Extending a lower bound as orbitals are added: 6 electrons in 5 orbitals of thioacetaldehyde with its C1–C2 bond stretched to 3.45 Å

Thioacetaldehyde (C₂H₄S, SMILES CC=S, with its heavy atoms numbered from the left), with its C1–C2 bond stretched from 1.48 to 3.45 Å. Its heavy atoms lie in the xy plane. Bond lengths in Å: C2–S 1.61. We keep 6 electrons in 5 localized RHF/def2-SVP orbitals, and freeze the other 26. Filled in the mean field: 1 = σ(C1–C2), 2 = πz(C2–S), 3 = p(S). Empty: 4 = σ*(C1–C2–S), 5 = πz*(C2–S).

Let a_p and b_p remove an up and a down electron from orbital p, and E_pq = a_p†a_q + b_p†b_q. Then H = Σ h_pq E_pq + ½ Σ (pq|rs) (E_pq E_rs − δ_qr E_ps) is defined by these rounded integrals, with h_pq = h_qp and (pq|rs) = (qp|rs) = (rs|pq). Any others are set to zero. That can drop small repulsion integrals, apart from their mean field, which we add to h. With that and the rounding, this H is only a model of the active space. Energies are in millihartree.
h11 = −1817, h22 = −2047, h33 = −1889, h44 = −1460, h55 = −1868, h13 = 202, h14 = 317, h25 = −48, h34 = 135
(11|11) = 433, (11|22) = 270, (11|33) = 229, (11|44) = 356, (11|55) = 359, (22|22) = 413, (22|33) = 355, (22|44) = 239, (22|55) = 395, (33|33) = 403, (33|44) = 241, (33|55) = 314, (44|44) = 379, (44|55) = 284, (55|55) = 476
(12|12) = 13, (13|13) = 22, (14|14) = 134, (15|15) = 36, (23|23) = 17, (24|24) = 5, (25|25) = 110, (34|34) = 62, (35|35) = 8, (45|45) = 12
(11|13) = −19, (11|14) = −90, (11|25) = 91, (11|34) = 47, (22|13) = −43, (22|14) = −75, (22|25) = −17, (22|34) = −55, (33|13) = −31, (33|14) = −31, (33|25) = −53, (33|34) = −76, (44|13) = 12, (44|14) = 11, (44|25) = 43, (44|34) = 56, (55|13) = −50, (55|14) = −123, (55|25) = 74, (55|34) = −22
(12|15) = 21, (12|23) = −3, (12|24) = −4, (12|45) = −10, (13|14) = 47, (13|25) = −8, (13|34) = 21, (14|25) = −46, (14|34) = 28, (15|23) = −2, (15|24) = −8, (15|35) = −4, (15|45) = −17, (23|24) = −4, (23|35) = −10, (23|45) = 7, (24|35) = 5, (24|45) = 4, (25|34) = 43

We have numbered the empty orbitals roughly in order of falling occupation, from a preliminary diagonalization of the whole active space. We begin with orbitals 1 to 4, dropping every term of H that has another, and then bring back orbital 5. H, E₀, the operators and the sums over orbitals always refer to the orbitals kept so far.

E₀ is the lowest energy of this finite-basis H for 6 electrons with total spin 0. ⟨H⟩ is linear in the moments γ_pq = ⟨E_pq⟩ and Γ(pq|rs) = ⟨E_pq E_rs⟩ − δ_qr γ_ps, the spin-free one- and two-electron reduced density matrices (RDMs). As H is real, we can take the state to be real, with γ_pq = γ_qp and Γ(pq|rs) = Γ(rs|pq) = Γ(qp|sr). Minimizing ⟨H⟩ over all values of the moments that meet a chosen set of necessary conditions is a semidefinite program, and gives a lower bound (the variational 2-RDM method, or bootstrap).

Our operators are the excitations E_pq, the triplet excitations M_pq = √6 b_p†a_q, the singlet pairs S_pq = b_q a_p + b_p a_q, the triplet pairs T_pq = √6 a_q a_p, the hole pairs S† and T†, and c_p = √2 a_p and c†. The square roots only clear fractions. Averaging a state over all directions of its spin leaves γ and Γ unchanged, so we always do so, for trial states too. Then γ and Γ determine the averages of our operators' products. Normal ordering gives
⟨E_pq†E_rs⟩ = δ_pr γ_qs + Γ(qp|rs)
⟨M_pq†M_rs⟩ = 3δ_pr γ_qs − Γ(qp|rs) − 2Γ(qs|rp)
⟨S_pq†S_rs⟩ = Γ(pr|qs) + Γ(ps|qr)
⟨T_pq†T_rs⟩ = Γ(pr|qs) − Γ(ps|qr)
For holes, add 2δ_pq w_rs + 2δ_rs w_pq − δ_ps w_rq − δ_rq w_ps to each Γ(pq|rs), where w = δ − γ.

The N-representability conditions that we impose are:
- Sum rules, two for the number of electrons and one for the total spin: Σ γ_pp = 6, Σ_r Γ(pq|rr) = 5γ_pq and Σ_r Γ(pr|rq) = −γ_pq.
- Box bounds: 0 ≤ γ_pp ≤ 2, 0 ≤ Γ(pp|qq) ≤ 4, and any other γ is within ±1 and Γ within ±2.
- ⟨A†A⟩ ≥ 0 for each single operator A above.
- The square O†O has ⟨O†O⟩ ≥ 0 for every real combination O of the operators in a chosen basis, so that their moment matrix ⟨A†B⟩ is positive semidefinite. It has a block for each type of operator, and the constant 1 counts as type E. Complete blocks give the P (S, T), Q (S†, T†) and G (E, M) conditions. With only two holes, as at the start, Q alone would already be exact.

This H is small enough to diagonalize, so we do that first. To make a trial state, we take the main kets of the exact lowest state, and optimize and round their amplitudes. This trial state, which we don't normalize, gives an upper bound. In its kets, pq creates the singlet pair a_p†b_q† + a_q†b_p†, and pp creates a_p†b_p†.
ψ = 50|11 22 33⟩ − 14|22 33 44⟩ + 6|13 22 44⟩ − 5|11 22 44⟩ + 3|14 22 33⟩
Its energy is U ≈ −6997.129, and its correlation energy, counted from its first ket, is 52. The orbitals hold 1.83, 2.00, 1.96 and 0.21 electrons. By the gap we mean U minus the lower bound, and by a gain or loss a rise or fall of the lower bound. We also solve with complete blocks beforehand, and use that bound and E₀ to judge our progress and decide when to stop.

We start with the operators that come nearest to annihilating ψ, those whose ⟨A†A⟩ in ψ is under 0.3 times its average over all states with this number and spin:
Block E: E12, E14, E21, E23, E24, E31, E32, E34, E44
Block M: all but M12, M13, M14, M41, M42 and M43
Block S: S14, S24, S34, S44
Block S†: all but S11† and S44†
Block T: T14, T24, T34
Block c: c4
Block c†: c2†, c3†
The bound is then −7536.

At each step we look for single operators or small groups that would rule out the current minimizer, and shortlist them, mainly by cheap estimates that use ψ. We try each candidate by solving again, and keep the one that raises the bound most per operator. Those that we show or work through are picked afterwards: the winner, and a sample that favours large gains and violations. Choices are made before rounding, and ties or very near ties are broken arbitrarily. Gains, losses and computed bounds follow from the rounded gaps, so a very small gain or loss shows as zero. Moments, matrix entries, weights and other diagnostics are each rounded from unrounded values, so they can disagree in the last digits, or show as zero when small. Numbers are computed in floating point unless they are called proved. Proved bounds are rounded outwards, and the windows between them come from the printed numbers, as do percentages. By the minimizer we mean the optimal moments, taken near their analytic centre if they aren't unique.

The dual solution is a certificate: it writes ⟨H⟩ as the bound plus nonnegative terms, such as weighted squares. A term's slack is its value in ψ, so the slacks add up to the gap and show where the bound, or ψ, falls short. In a tight certificate, an operator's square can therefore have a large weight only if the operator nearly annihilates ψ. A certificate's split into squares isn't unique, so squares that we quote in different places can come from different splits.

Step 1. The gap is 539. We try 28 candidates, and show 9.
Terms with most slack, taking at most one from each block: 134(2 + Γ(14|14)) has 201; 62(2 + Γ(34|34)) has 113.
(a) The minimizer has Γ(34|34) = −2 (−0.18 in ψ; coefficient 62 in ⟨H⟩, counting every term with this moment), Γ(33|44) = 2.26 (0.34 in ψ), γ33 = 1.49, γ44 = 1.56 and Γ(34|43) = −0.89. For O = M34 − M43,
⟨O†O⟩ = [3γ44 − 2Γ(33|44) − Γ(34|43)] + [3γ33 − 2Γ(33|44) − Γ(34|43)] + 6Γ(34|34) = 1.05 + 0.84 − 12.00 = −10.11, against 4.4 in ψ.
Adding M43 would constrain Γ(34|34), whose box-bound term has slack 113. It gains 109.
(b) The minimizer has γ44 = 1.56 (0.21 in ψ) and Γ(11|34) = −0.87 (−0.01 in ψ; coefficient 94 in ⟨H⟩). For A = T13† and B = T14†,
⟨A†A⟩ = 6 − 3γ11 − 3γ33 + Γ(11|33) − Γ(13|31) = 0
⟨A†B⟩ = −3γ34 + Γ(11|34) − Γ(13|41) = −1.55, ⟨B†B⟩ = 6 − 3γ11 − 3γ44 + Γ(11|44) − Γ(14|41) = 0
So O = A + B has ⟨O†O⟩ = −3.1, against 0 in ψ.
Adding T13† and T14† gains 17.
(c) The minimizer has Γ(14|14) = −2 (−0.50 in ψ; coefficient 134 in ⟨H⟩), Γ(14|41) = −0.99 (−0.04 in ψ; coefficient 134 in ⟨H⟩) and γ11 = 1.48. For O = E14 + E41,
⟨O†O⟩ = [γ44 + Γ(14|41)] + [γ11 + Γ(14|41)] + 2Γ(14|14) = 0.57 + 0.49 − 4.00 = −2.94, against 1.0 in ψ.
Adding E41 would constrain Γ(14|14) and Γ(14|34), whose box-bound terms have slack 201 + 100 = 301. It gains 250.
Gains from other candidates: E41 and E43 → 363; M41 → 100; S11 → 135; S11, S22 and S33 → 287; S11 and S33 → 276; S44† → 243.
We keep E41, which moves an electron from σ(C1–C2) to σ*(C1–C2–S).

In tables, O combines the new operators, and perhaps some already in the basis, so that its square has a negative average at the minimizer.

Steps 2 and 3, showing only what we keep:
step | gap | add | O | ⟨O†O⟩ | in ψ | gain
2 | 288.6 | S44† | S22† + 0.9 S44† | −6.7 | 2.9 | 199.5
3 | 89.1 | S11† | S11† + S33† | −8.0 | 0.51 | 88.9

With 3 operators added, the gap is 0.178. We stop here, and accept this gap against the 0.178 that complete blocks would leave. We try removing each operator in turn, and drop 26 that add little. We keep these, with a gap of 0.178:
Complete blocks: S†
Block M: M21, M23, M24, M32

The sum-of-squares certificate for the conditions that we chose, rounded to rational numbers and verified in exact arithmetic, proves E₀ ≥ −6997.307.

With the trial state, we have proved −6997.307 ≤ E₀ ≤ −6997.128, a window of 0.179, or 0.34% of ψ's correlation energy. Our earlier diagonalization gave E₀ ≈ −6997.306, so the lower bound is off by 0.001 and the upper by 0.178.

Now bring back orbital 5, πz*(C2–S). That can lower E₀, so the last lower bound need not hold.

As before, we first diagonalize H, solve with complete blocks, and make a trial state:
ψ = 100|11 22 33⟩ − 29|22 33 44⟩ − 18|11 33 55⟩ + 13|13 22 44⟩ − 10|11 22 44⟩ + 8|14 22 33⟩ + 8|14 25 33⟩ + 7|11 25 33⟩ + 7|33 44 55⟩ − 6|11 25 34⟩ + 5|15 24 33⟩ − 4|22 33 55⟩ − 4|25 33 44⟩ + 3|11 25 44⟩ + 3|11 34 55⟩ − 3|14 33 55⟩ − |13 44 55⟩ + |15 23 44⟩
Its energy is U ≈ −7039.189, and its correlation energy, counted from its first ket, is 94. The orbitals hold 1.79, 1.89, 1.94, 0.27 and 0.11 electrons.

With the basis that we have, the bound is −10632.

No operator in the basis acts on the new orbital yet. So for as long as box bounds account for over 30% of the gap, we try whole classes of operators that do, and keep the class that gains most per operator if it closes at least a fifth of the gap. The gap is 3593.
Terms with most slack: 161(2 + Γ(11|25)) has 350; 108(2 + Γ(14|33)) has 238; 119(2 + Γ(25|55)) has 234.
The off-diagonal moments that lower the minimizer's energy most, relative to ψ, are γ14 = −1 (0.10 in ψ; coefficient 634 in ⟨H⟩), Γ(11|25) = −2 (0.17 in ψ; coefficient 182 in ⟨H⟩) and γ13 = −1 (−0.07 in ψ; coefficient 404 in ⟨H⟩).
add | gain
E15, E25, E35, E45 | 77
E15, E25, E35, E45, E51, E52, E53, E54, E55 | 661
E51, E52, E53, E54 | 33
M15, M25, M35, M45 | 817
M15, M25, M35, M45, M51, M52, M53, M54, M55 | 2190
M51, M52, M53, M54 | 1107
S15, S25, S35, S45, S55 | 467
S15†, S25†, S35†, S45†, S55† | 1912
T15, T25, T35, T45 | 11
T15†, T25†, T35†, T45† | 268
We keep S15†, S25†, S35†, S45† and S55†.

We try the classes once more, but the one that gains most per operator would close less than a fifth of the gap, so we leave it out.

Step 1. The gap is 1681. We try 22 candidates, and show 9.
Terms with most slack: 164(2 + Γ(23|35)) has 310; 72(2 − Γ(14|52)) has 147; 76(2 − Γ(14|25)) has 139.
(a) The minimizer has Γ(25|33) = 1.93 (0.22 in ψ; coefficient −106 in ⟨H⟩), γ22 = 1.57, γ25 = −0.18, γ55 = 0.44, Γ(22|33) = 2.80, Γ(23|32) = −1.35, Γ(23|35) = −2, Γ(33|55) = 0.64 and Γ(35|53) = −0.14. For O = M35 + 0.9 M32,
⟨O†O⟩ = [3γ55 − 2Γ(33|55) − Γ(35|53)] + 0.81[3γ22 − 2Γ(22|33) − Γ(23|32)] + 1.8[3γ25 − Γ(23|35) − 2Γ(25|33)] = 0.18 + 0.37 − 4.32 = −3.77, against 0.10 in ψ.
Adding M35 would constrain Γ(23|35), Γ(23|54), Γ(15|32) and Γ(12|35), whose box-bound terms have slack 310 + 8 + 4 + 4 = 326. It gains 90.
(b) The minimizer has Γ(23|35) = −2 (−0.11 in ψ; coefficient −20 in ⟨H⟩) and Γ(25|33) = 1.93 (0.22 in ψ; coefficient −106 in ⟨H⟩). For A = T23† and B = T35†,
⟨A†A⟩ = 6 − 3γ22 − 3γ33 + Γ(22|33) − Γ(23|32) = 0
⟨A†B⟩ = 3γ25 + Γ(23|35) − Γ(25|33) = −4.48, ⟨B†B⟩ = 6 − 3γ33 − 3γ55 + Γ(33|55) − Γ(35|53) = 0
So O = A + B has ⟨O†O⟩ = −9.0, against 0.13 in ψ.
Adding T23† and T35† would constrain Γ(23|35), whose box-bound term has slack 310. They gain 345.
Gains from other candidates: E32 and E35 → 195; M51 → 70; M54 → 79; T15, T24 and T35 → 314; T15 and T45 → 121; T24 and T35 → 129; T15†, T24† and T35† → 344.
We keep T23† and T35†.

Step 2. The gap is 1336. We try 22 candidates, and show 15.
(a) The minimizer has Γ(12|51) = 1.93 (−0.10 in ψ; coefficient 42 in ⟨H⟩) and Γ(11|25) = −1.78 (0.17 in ψ; coefficient 182 in ⟨H⟩). For A = T12†, B = T15† and C = T45†,
⟨A†A⟩ = 6 − 3γ11 − 3γ22 + Γ(11|22) − Γ(12|21) = 0.12
⟨A†B⟩ = −3γ25 + Γ(11|25) − Γ(12|51) = −3.90, ⟨B†B⟩ = 6 − 3γ11 − 3γ55 + Γ(11|55) − Γ(15|51) = 0
⟨A†C⟩ = Γ(14|25) − Γ(15|24) = 3.72, ⟨B†C⟩ = −3γ14 + Γ(14|55) − Γ(15|54) = 3.75, ⟨C†C⟩ = 6 − 3γ44 − 3γ55 + Γ(44|55) − Γ(45|54) = 3.88
So O = A + B − 0.7C has ⟨O†O⟩ = −16, against 3.2 in ψ.
Adding T12†, T15† and T45† would constrain Γ(14|25), Γ(14|55), Γ(25|34), Γ(24|35) and 3 more, whose box-bound terms have slack 139 + 136 + 71 + 70 + 77 = 493. They gain 696, and separately they gain 26, 122 and 148.
(b) The minimizer has Γ(25|43) = −2 (0.03 in ψ; coefficient 86 in ⟨H⟩) and Γ(23|45) = 2 (0.00 in ψ; coefficient 14 in ⟨H⟩). For A = T24† and B = T35†,
⟨A†A⟩ = 6 − 3γ22 − 3γ44 + Γ(22|44) − Γ(24|42) = 0
⟨A†B⟩ = Γ(23|45) − Γ(25|43) = 4, ⟨B†B⟩ = 6 − 3γ33 − 3γ55 + Γ(33|55) − Γ(35|53) = 0.01
So O = A − B has ⟨O†O⟩ = −8.0, against 0.46 in ψ.
Adding T24† would constrain Γ(25|43) and Γ(23|45), whose box-bound terms have slack 125 + 21 = 146. It gains 168.
(c) The minimizer has Γ(13|55) = 2 (0.01 in ψ; coefficient −100 in ⟨H⟩) and Γ(15|53) = −1.96 (0.00 in ψ; coefficient −8 in ⟨H⟩). For A = T15† and B = T35†,
⟨A†A⟩ = 6 − 3γ11 − 3γ55 + Γ(11|55) − Γ(15|51) = 0
⟨A†B⟩ = −3γ13 + Γ(13|55) − Γ(15|53) = 4.38, ⟨B†B⟩ = 6 − 3γ33 − 3γ55 + Γ(33|55) − Γ(35|53) = 0.01
So O = A − B has ⟨O†O⟩ = −8.8, against 0.27 in ψ.
Adding T15† would constrain Γ(13|52) and Γ(13|55), whose box-bound terms have slack 32 + 21 = 53. It gains 122.
Gains from other candidates: E14 and E25 → 130; E14 and E55 → 161; E25 and E34 → 128; M45 → 59; M45 and M54 → 140; M51 → 59; M53 → 31; M54 → 68; T15, T24 and T35 → 324; T24 and T35 → 123; T12†, T15† and T24† → 592; T45† → 148.
We keep T12†, T15† and T45†.

Step 3. The gap is 640. We try 22 candidates, and show 12.
Terms with most slack: 72(2 + Γ(25|43)) has 146; the square of T15† − 0.56 T45† + 0.49 T12† + 0.39 T23† + … with weight 56 has 128.
(a) The minimizer has Γ(12|35) = −1.99 (0.00 in ψ; coefficient 0 in ⟨H⟩), γ22 = 1.37 (1.89 in ψ), γ11 = 1.66, Γ(11|55) = 0.07, Γ(15|32) = 2, Γ(15|51) = −0.02, Γ(22|33) = 2.69 and Γ(23|32) = −1.36. For O = M32 − 0.4 M51,
⟨O†O⟩ = [3γ22 − 2Γ(22|33) − Γ(23|32)] + 0.16[3γ11 − 2Γ(11|55) − Γ(15|51)] + 0.8[2Γ(12|35) + Γ(15|32)] = 0.09 + 0.78 − 1.58 = −0.71, against 1.0 in ψ.
Adding M51 would constrain Γ(15|32), whose box-bound term has slack 8. It gains 24.
(b) The minimizer has Γ(25|43) = −2 (0.03 in ψ; coefficient 86 in ⟨H⟩) and Γ(23|45) = 2.00 (0.00 in ψ; coefficient 14 in ⟨H⟩). For A = T24† and B = T35†,
⟨A†A⟩ = 6 − 3γ22 − 3γ44 + Γ(22|44) − Γ(24|42) = 0
⟨A†B⟩ = Γ(23|45) − Γ(25|43) = 4.00, ⟨B†B⟩ = 6 − 3γ33 − 3γ55 + Γ(33|55) − Γ(35|53) = 0.04
So O = A − B has ⟨O†O⟩ = −8.0, against 0.46 in ψ.
Adding T24† would constrain Γ(25|43), Γ(14|52) and Γ(12|54), whose box-bound terms have slack 146 + 89 + 58 = 293. It gains 362.
Gains from other candidates: E12, E32 and E45 → 231; E12 and E45 → 109; E25 and E34 → 131; M12 → 3; M45 → 119; T14 and T25 → 7; T15, T23 and T24 → 142; T15 and T24 → 123; T15, T24 and T35 → 250; T24 and T35 → 116.
We keep T24†, which puts a triplet pair into πz(C2–S) and σ*(C1–C2–S).

Step 4. The gap is 278.1. We try 22 candidates, and show 9.
Slack in each block or other part of the certificate, leaving out any that rounds to zero: box bounds 26, single operators 5, M 2, S† 108, T† 137.
add | O | ⟨O†O⟩ | in ψ | gain
E14, E55 | E55 − 0.9 E14 | −1.6 | 0.33 | 32.2
M15 | M15 − 0.9 M23 | −3.1 | 0.31 | 15.3
M35 | M21 + M35 | −3.8 | 0.27 | 16.2
M42 | M24 − 0.5 M32 + 0.2 M42 | −0.19 | 0.32 | 2.1
M45 | M21 − M45 | −4.0 | 0.47 | 17.2
S14, S44 | S44 + 0.9 S14 | −1.3 | 0.36 | 29.0
S15, S45 | S15 − S45 | −1.0 | 0.08 | 21.1
T13†, T14†, T25†, T34† | T25† − 0.6 T14† + 0.5 T34† + 0.4 T13† | −11 | <0.1 | 79.8
T25†, T34† | T25† + T34† | −7.8 | 0.01 | 7.9
We keep T13†, T14†, T25† and T34†. The new certificate has T14† in the square of T34† − 0.6 T14† − 0.56 T13† + 0.07 T25†, with weight 23, and its cross terms with T14† supply 27 of the coefficient 56 of Γ(14|43) in ⟨H⟩.

Step 5. The gap is 198.3. We try 22 candidates, and show 11.
Slack by part: box bounds 3, single operators 14, M 1, S† 122, T† 58.
Terms with most slack: the square of S15† − 0.72 S45† + 0.39 S35† − 0.33 S23† + … with weight 68 has 71; the square of T12† + 0.63 T23† − 0.44 T24† − 0.43 T45† + … with weight 44 has 37.
(a) The minimizer has Γ(14|44) = −0.58 (−0.05 in ψ; coefficient 22 in ⟨H⟩), Γ(44|55) = 0.51 (0.06 in ψ), Γ(14|55) = 0.34 (0.02 in ψ; coefficient −246 in ⟨H⟩), γ44 = 0.33, γ55 = 0.46, Γ(14|41) = −0.01, Γ(44|44) = 0.08 and Γ(55|55) = 0. For O = E14 + E44 − 0.8 E55,
⟨O†O⟩ = [γ44 + Γ(14|41)] + [γ44 + Γ(44|44)] + 0.64[γ55 + Γ(55|55)] + 2Γ(14|44) − 1.6Γ(14|55) − 1.6Γ(44|55) = 0.32 + 0.41 + 0.29 − 1.16 − 0.54 − 0.82 = −1.50, against 0.61 in ψ.
Adding E14, E44 and E55 gains 42.9.
(b) The minimizer has Γ(11|44) = 0.11. For O = S14 + S44,
⟨O†O⟩ = [Γ(11|44) + Γ(14|41)] + 2Γ(44|44) + 4Γ(14|44) = 0.10 + 0.16 − 2.32 = −2.06, against 0.36 in ψ.
Adding S14 and S44 gains 44.0.
(c) The minimizer has Γ(14|52) = 0.28 (−0.04 in ψ; coefficient −92 in ⟨H⟩), γ11 = 1.57 (1.79 in ψ), Γ(11|22) = 2.98, Γ(12|21) = −1.57, Γ(12|54) = 0.07 and Γ(45|54) = −0.05. For O = M54 + 0.8 M21,
⟨O†O⟩ = [3γ44 − 2Γ(44|55) − Γ(45|54)] + 0.64[3γ11 − 2Γ(11|22) − Γ(12|21)] − 1.6[Γ(12|54) + 2Γ(14|52)] = 0.02 + 0.20 − 1.01 = −0.79, against 0.84 in ψ.
Adding M54 gains 9.1.
Gains from other candidates: E14, E41 and E44 → 28.0; M14, M44 and M55 → 12.7; M45 and M54 → 12.2; M51 → 2.0; M51 and M54 → 23.4; S15 and S45 → 6.4; S25 and S55 → 15.8; S44 and S55 → 2.6.
We keep S14 and S44.

Step 6. The gap is 154.3. We try 22 candidates, and show 10.
Off the diagonal, the energy is lowered most by γ14 = −0.12 (0.10 in ψ; coefficient 634 in ⟨H⟩), Γ(14|55) = 0.30 (0.02 in ψ; coefficient −246 in ⟨H⟩) and Γ(14|25) = 0.83 (0.17 in ψ; coefficient −92 in ⟨H⟩).
add | O | ⟨O†O⟩ | in ψ | gain
E14, E52, E55 | E14 − 0.7 E55 − 0.5 E52 | −0.63 | 0.64 | 15.3
E25, E41, E55 | E25 + 0.6 E55 − 0.5 E41 | −0.61 | 0.41 | 13.1
M14, M34, M44 | M44 − 0.9 M34 − 0.3 M14 | −1.9 | 0.21 | 12.0
M15, M35, M45 | M45 + 0.9 M35 + 0.6 M15 | −3.1 | 0.29 | 30.2
M15, M45 | M45 + 0.8 M15 | −1.0 | 0.21 | 11.7
M34, M44, M55 | M34 − 0.8 M44 + 0.5 M55 | −2.2 | 0.16 | 13.6
M35, M45 | M35 + M45 | −2.2 | 0.36 | 20.9
M45 | M45 + 0.2 M24 + 0.1 M32 | −0.038 | 0.22 | 0.3
S11 | S14 + 0.9 S44 + 0.3 S11 | −0.28 | 0.25 | 4.3
S34 | S34 + 0.8 S44 | −0.72 | 0.44 | 23.3
We keep S34, which takes a singlet pair from p(S) and σ*(C1–C2–S). The new certificate has S34 in the square of S14 + 0.72 S44 + 0.54 S34, with weight 53, and its cross terms with S34 supply 82 of the coefficient 112 of Γ(34|44) in ⟨H⟩.

Step 7. The gap is 131.0. We try 22 candidates, and show 8.
Terms with most slack: the square of T12† + 0.72 T23† + 0.53 T15† − 0.45 T45† + … with weight 40 has 40; the square of S15† + 0.97 S12† − 0.88 S23† − 0.67 S45† + … with weight 32 has 21.
add | O | ⟨O†O⟩ | in ψ | gain
E14, E25, E41, E52 | E25 − 0.9 E14 − 0.7 E41 + 0.6 E52 | −2.1 | 0.49 | 28.6
M12 | M32 − 0.8 M12 + 0.8 M21 − 0.6 M23 | −0.22 | 0.40 | 0.1
M15, M45 | M45 + 0.6 M15 | −0.60 | 0.20 | 5.3
M25, M34, M55 | M55 − 0.7 M25 + 0.6 M34 | −1.0 | 0.15 | 5.5
M45, M54 | M45 − 0.7 M54 | −1.3 | 0.64 | 0.8
S11 | S44 + 0.9 S14 + 0.6 S34 + 0.3 S11 | −0.31 | 0.15 | 5.9
S22, S25, S55 | S55 + 0.8 S25 + 0.3 S22 | −0.73 | 0.13 | 5.0
S55 | S55 + 0.7 S44 | −0.43 | 0.41 | 1.3
We keep E14, E25, E41 and E52. To see why E25 and E52 go together, note that E25|11 33 55⟩ = E52|11 22 33⟩. These kets have amplitudes −18 and 100 in ψ, so they cancel in E25 + 0.18 E52. Its square averages to 0.075 in ψ, against 0.13 for E25 alone. The new certificate has E52 in the square of E25 − 0.43 E14 + 0.37 E52 − 0.33 E41, with weight 58, and its cross terms with E52 supply −18 of the coefficient −92 of Γ(14|25) in ⟨H⟩.

Steps 8 to 15, showing only what we keep:
step | gap | add | O | ⟨O†O⟩ | in ψ | gain
8 | 102.4 | E55 | E55 − 0.7 E14 + 0.6 E25 − 0.5 E41 | −0.77 | 0.27 | 18.8
9 | 83.6 | E34 | E25 + 0.9 E34 + 0.5 E52 | −0.43 | 0.23 | 13.9
10 | 69.7 | E33 | E25 + 0.3 E52 − 0.2 E33 | −0.10 | 0.14 | 10.4
11 | 59.3 | E11 | E25 + 0.4 E11 − 0.4 E33 + 0.3 E52 | −0.12 | 0.11 | 7.0
12 | 52.3 | S11 | S44 + 0.9 S14 + 0.7 S34 + 0.4 S11 | −0.45 | 0.24 | 9.2
13 | 43.1 | S13 | S44 + 0.9 S14 + 0.7 S34 + 0.5 S13 | −0.38 | 0.37 | 7.7
14 | 35.4 | S55 | S55 + 0.9 S44 | −3.4 | 0.57 | 6.1
15 | 29.26 | E43 | E25 + 0.5 E34 + 0.3 E43 + 0.3 E52 | −0.13 | 0.11 | 6.73

With 30 operators added, the gap is 22.53. We stop here to keep the program small. We try removing each operator in turn, and drop M21, M23, M24 and M32, which add little. The gap is then 22.53.

The sum-of-squares certificate for the conditions that we chose, rounded to rational numbers and verified in exact arithmetic, proves E₀ ≥ −7061.72. These are some of its main squares:
weight | operator | slack
109 | E25 − 0.46 E14 + 0.45 E34 + 0.31 E52 + … | 2.5
87 | S14† + 0.54 S13† + 0.22 S44† + 0.18 S34† + … | 1.0
49 | S11† + 0.32 S34† + 0.31 S44† + 0.24 S25† + … | 1.9
47 | S22† − 0.71 S25† + 0.2 S55† − 0.03 S34† + … | 1.2
44 | S14 + 0.92 S44 + 0.79 S34 + 0.23 S13 + … | 2.6
Since E34 puts an electron into the nearly full p(S), it nearly annihilates ψ, and its square averages to only 0.073 there.
Note that S14†|14 22 33⟩ = −S44†|11 22 33⟩. These kets have amplitudes 8 and 100 in ψ, so they cancel in S14† + 0.08 S44†. Its square averages to 0.019 in ψ, against 0.046 for S14† alone.
Note that S11†|22 33 44⟩ = S44†|11 22 33⟩. These kets have amplitudes −29 and 100 in ψ, so they cancel in S11† + 0.29 S44†. Its square averages to 0.0092 in ψ, against 0.30 for S11† alone.

With the trial state, we have proved −7061.72 ≤ E₀ ≤ −7039.18, a window of 22.54, or 24% of ψ's correlation energy. Our earlier diagonalization gave E₀ ≈ −7040.09, so the lower bound is off by 21.63 and the upper by 0.91.

Here is a summary, with the gaps that complete blocks would leave, alone and with the T1 and T2 conditions (⟨O†O + OO†⟩ ≥ 0 for every cubic O):
orbitals | operators kept | gap | with P, Q and G | with T1 and T2 too
4 | 14 | 0.178 | 0.178 | 0.178
5 | 40 | 22.53 | 7.00 | 1.109